Density-matrix conditions for a ring of 9 sites in the Hubbard model

The nine sites have one orbital each, and the nine bonds are 1–2–…–9 and 1–9. The Hamiltonian is H = −t Σ hᵢⱼ + U Σ nᵢ↑nᵢ↓, where hᵢⱼ = Σσ (c†ᵢσ cⱼσ + h.c.) hops along a bond. Here t = 1 and U = 8, so energies are in units of t.

We bound E₀, the lowest energy of this finite lattice model with six electrons and any spin, by minimizing ⟨H⟩ under conditions that every two-electron density matrix obeys. The dual solutions are verified in interval arithmetic.

Bounds are rounded outwards (lower ones down, upper ones up). Gaps, gains and their percentages come from the printed numbers.

The one-electron levels are −2, −1.532 (twice), −0.347 (twice), 1 (twice) and 1.879 (twice), so six free electrons close a shell below a gap of 1.185. The best determinant found, with Sᶻ = 2, gives E₀ ≤ −4.972 and a Lanczos vector of spin 0 over 7056 determinants gives E₀ ≤ −6.600, a correlation energy of 1.628.

Averaged over spin rotations and the 18 permutations of the sites that preserve H, the one- and two-electron density matrices have 130 distinct entries, which fix ⟨H⟩ and are tied by ⟨Σnᵢ⟩ = 6 and ⟨c†c(Σnᵢ − 6)⟩ = 0. Condition D asks for ⟨A†A⟩ ≥ 0 for every combination A of products cc, which gives blocks of 45 singlet and 36 triplet pairs. Alone, it lets all 15 electron pairs take the ground state of two electrons with the one-body terms divided by 5. That energy is at least −0.7538 for a singlet and −0.7065 for a triplet, so E₀ ≥ 15×(−0.7538) = −11.3070. This puts 4.87 electrons in one orbital.

Q does the same for c†c†, and G for c†c less a constant, with 81 charge and 81 spin operators. T1 and T2 ask for ⟨A†A + AA†⟩ ≥ 0 with A made of ccc or of c†cc, in which three-electron terms cancel; T2 has 729 spin-½ and 324 spin-3/2 operators. Symmetry splits the blocks further.

conditions | largest block | seconds | E₀ ≥ | gap/correlation energy
DQ | 25 | 0.1 | −8.631 | 125%
DG | 41 | 0.3 | −7.211 | 38%
DQG | 41 | 0.4 | −7.144 | 33%
DQG + T1 | 120 | 1.5 | −6.952 | 22%
DQG + T2 terms within a bond | 41 | 0.4 | −7.024 | 26%
DQG + T2 terms on any two sites | 113 | 0.9 | −6.823 | 14%
DQG + T1 + T2 | 365 | 34 | −6.664 | 3.9%

The optima found violate the missing conditions by these lowest eigenvalues, for A with a unit vector of coefficients over distinct products of spin orbitals.

optimum | Q (singlet, triplet) | G (charge, spin) | T1 (spin ½, 3/2) | T2 (spin ½, 3/2)
D | −1.7, −1.7 | −2.8, −9.7 | −2.0, −2.0 | −9.7, −9.7
DQ | imposed | −0.23, −0.36 | −0.086, −0.053 | −0.38, −0.39
DG | −0.063, ≥ 0 | imposed | −0.077, −0.017 | −0.11, −0.035
DQG | imposed | imposed | −0.049, −0.011 | −0.073, −0.036
DQG + T1 | imposed | imposed | imposed | −0.039, −0.047

A most violated T2 operator at the DQG optimum has 5%, 59% and 36% of its weight on one, two and three sites. Of the 0.480 that T1 and T2 gain together, T1 alone brings 40% and T2 within bonds 25%. Taking one block out of DQG lowers its unrounded bound by 3.620 for D's singlets, 0.394 for G's spin block, 0.096 for G's charge block, 0.067 for Q's singlets and 0.030 for D's triplets, and by under 0.001 for Q's triplets. Some of the uncertified optimal moments compare with the symmetry-averaged trial state's as follows.

moment | DQ | DQG | all five | trial state
⟨n₁↑n₁↓⟩ | 0.004 | 0.010 | 0.016 | 0.017
⟨h₁₂⟩ | 0.988 | 0.873 | 0.872 | 0.872
⟨S₁·S₂⟩ | −0.291 | −0.161 | −0.170 | −0.175
natural occupation 2 | 1.788 | 1.554 | 1.624 | 1.656
natural occupation 3 | 1.788 | 1.554 | 1.624 | 1.656
natural occupation 4 | 0.107 | 0.310 | 0.232 | 0.219
natural occupation 5 | 0.107 | 0.310 | 0.232 | 0.219

As U varies, the first three rungs give these lower bounds.

U | best determinant | trial spin | E₀ ≤ | DQ | DG | DQG | last gap/correlation energy
−4 | −15.082 | 0 | −16.455 | −61.189 | −16.670 | −16.670 | 16%
1 | −9.128 | 0 | −9.238 | −9.484 | −9.255 | −9.251 | 12%
2 | −8.128 | 0 | −8.541 | −9.168 | −8.610 | −8.594 | 13%
4 | −6.301 | 0 | −7.577 | −8.861 | −7.840 | −7.785 | 16%
8 | −4.972 | 0 | −6.600 | −8.631 | −7.211 | −7.144 | 33%
16 | −4.758 | 0 | −5.898 | −8.489 | −6.847 | −6.776 | 77%